Glauber dynamics of a lattice gas on the centred square lattice

Every site of the centred square lattice (each corner site has 4 axial bonds and 4 diagonal bonds; each centre site has 4 diagonal bonds) has a particle (●) or none (○). A configuration's weight has a factor 1/2 per axial bond with both ends occupied, 3/2 per diagonal bond with both ends occupied, 2 per particle on corner sites and 3/2 per particle on centre sites. At rate 1 each site is redrawn given the rest. Bound the generator's least nonzero decay rate Δ, for all large periodic systems whose sides are multiples of 6 cells.

All bounds and ranges are rounded outwards (lower limits down, upper ones up). The percentage width comes from the printed bounds.

Dobrushin's bound. A one-site difference between two coupled copies heals at rate 1. It spreads to a neighbour no faster than its influence, the total variation by which it changes that neighbour's law. So Δ ≥ 1 − Σ influence. Throughout, outside neighbours are treated as independent, even if shared or adjacent, which only adds cases. A site's law, as one neighbour (the partner) changes, with one row for each value of its odds:
other neighbours | odds ●:○ without the partner | P(●) if the partner is ●, ○ | influence (decimals rounded up)
corner site, axial bond (largest only):
axial ●●●, diagonal ●●●● | 81:64 | 81/209, 81/145 | 0.1711
axial ●●○, diagonal ●●●○ | 27:16 | 27/59, 27/43 | 432/2537
axial ●●○, diagonal ●●○○ | 9:8 | 9/25, 9/17 | 72/425
axial ●○○, diagonal ●○○○ | 3:2 | 3/7, 3/5 | 6/35
axial ●○○, diagonal ○○○○ | 1:1 | 1/3, 1/2 | 1/6
corner site, diagonal bond (largest only):
axial ●●●○, diagonal ●●● | 27:32 | 81/145, 27/59 | 864/8555
axial ●●●○, diagonal ●●○ | 9:16 | 27/59, 9/25 | 144/1475
axial ●●○○, diagonal ●●○ | 9:8 | 27/43, 9/17 | 72/731
axial ●●○○, diagonal ●○○ | 3:4 | 9/17, 3/7 | 12/119
axial ●○○○, diagonal ○○○ | 1:1 | 3/5, 1/2 | 1/10
centre site, diagonal bond:
diagonal ●●● | 81:16 | 243/275, 81/97 | 0.0486
diagonal ●●○ | 27:8 | 81/97, 27/35 | 216/3395
diagonal ●○○ | 9:4 | 27/35, 9/13 | 36/455
diagonal ○○○ | 3:2 | 9/13, 3/5 | 6/65
With the largest influences rounded up, weighting corner and centre sites 15:7 multiplies each term by the neighbour's weight over the site's, and 1 − max(4·6/35 + (28/15)·6/65, (60/7)·0.101) gives Δ ≥ 47/350.

Pairs. Minus the generator is a sum H of projectors hₓ = 1 − (conditional average over site x), which commute unless adjacent, so H² ≥ H + Σ{h,h′} over bonds. Also {h,h′} ≥ −c(th + h′/t) for any t > 0, with c the two sites' maximal correlation given the rest. The largest distinct values:
bond | their odds without each other | joint weights | c²
axial | 81:64, 81:64 | [[6561,10368], [10368,8192]] | 0.0293
axial | 81:64, 3:2 | [[243,324], [384,256]] | 62208²/(567·640·627·580) = 0.0293
axial | 27:16, 3:2 | [[81,108], [96,64]] | 5184²/(189·160·177·172) = 0.0292
axial | 3:2, 3:2 | [[9,12], [12,8]] | 72²/(21·20·21·20) = 36/1225
diagonal | 27:32, 3:2 | [[243,108], [192,128]] | 10368²/(351·320·435·236) = 0.00932
diagonal | 9:8, 3:2 | [[81,36], [48,32]] | 864²/(117·80·129·68) = 0.00909
diagonal | 3:4, 3:2 | [[27,12], [24,16]] | 144²/(39·40·51·28) = 72/7735
diagonal | 1:1, 3:2 | [[9,4], [6,4]] | 12²/(13·10·15·8) = 3/325
So c ≤ 6/35 on axial bonds and 0.0966 on diagonal bonds. Then weighting corner and centre sites 11:5 multiplies each term by the neighbour's weight over the site's, and 1 − max(4·6/35 + (20/11)·0.0966, (44/5)·0.0966) gives Δ ≥ 0.138.

Clusters. A semidefinite program shares the products in H² among the bonds and the connected sets of k sites, so that each set's Σb{h,h′} + Σah is ≥ 0 for every boundary. Then Δ ≥ 1 − Σa, summed over the sets that contain a site.
k | shapes | boundary cases | Δ ≥ (each a constant) | Δ ≥ (each a depends on the neighbours) | unknowns in the latter | seconds
2 | 2 | 290 | 0.140 | 0.230 | 88 | 0.2
3 | 5 | 5908 | 0.322 | 0.378 | 471 | 20
Without the positive products of non-neighbours, k = 3 gives 0.377.

Upper bound. Δ ≤ ⟨H²⟩/⟨H⟩ for any test function. Take Σεₓuₓ, with u = 1, 0 on ●, ○ and ε having phases in multiples of π/3 whose differences have mean cosine −1 on axial bonds and 0 on diagonal bonds (averaging over the pattern's symmetric images gives every such bond that mean), of size 4:1 on corner and centre sites. With dₓ = hₓuₓ, the ratio is 1 + 2Σ_bonds Re(ε*ε′)⟨dd′⟩/Σ_sites |ε|²⟨d²⟩. Each average lies between its extremes over all boundary conditions of a surrounding patch:
patch | ⟨d²⟩ corner | ⟨d²⟩ centre | ⟨dd′⟩ axial | ⟨dd′⟩ diagonal | Δ ≤
14 sites (0.1 s) | 0.173 to 0.226 | 0.146 to 0.182 | 0.0252 to 0.0364 | −0.0165 to −0.0122 | 0.576
20 sites (1 s) | 0.19 to 0.225 | 0.154 to 0.173 | 0.0271 to 0.0356 | −0.0157 to −0.0125 | 0.541
Per cell, the last is 1 + (−64·0.0271)/(16·0.225 + 0.173). So 0.378 ≤ Δ ≤ 0.541, a width of 30% of the upper bound.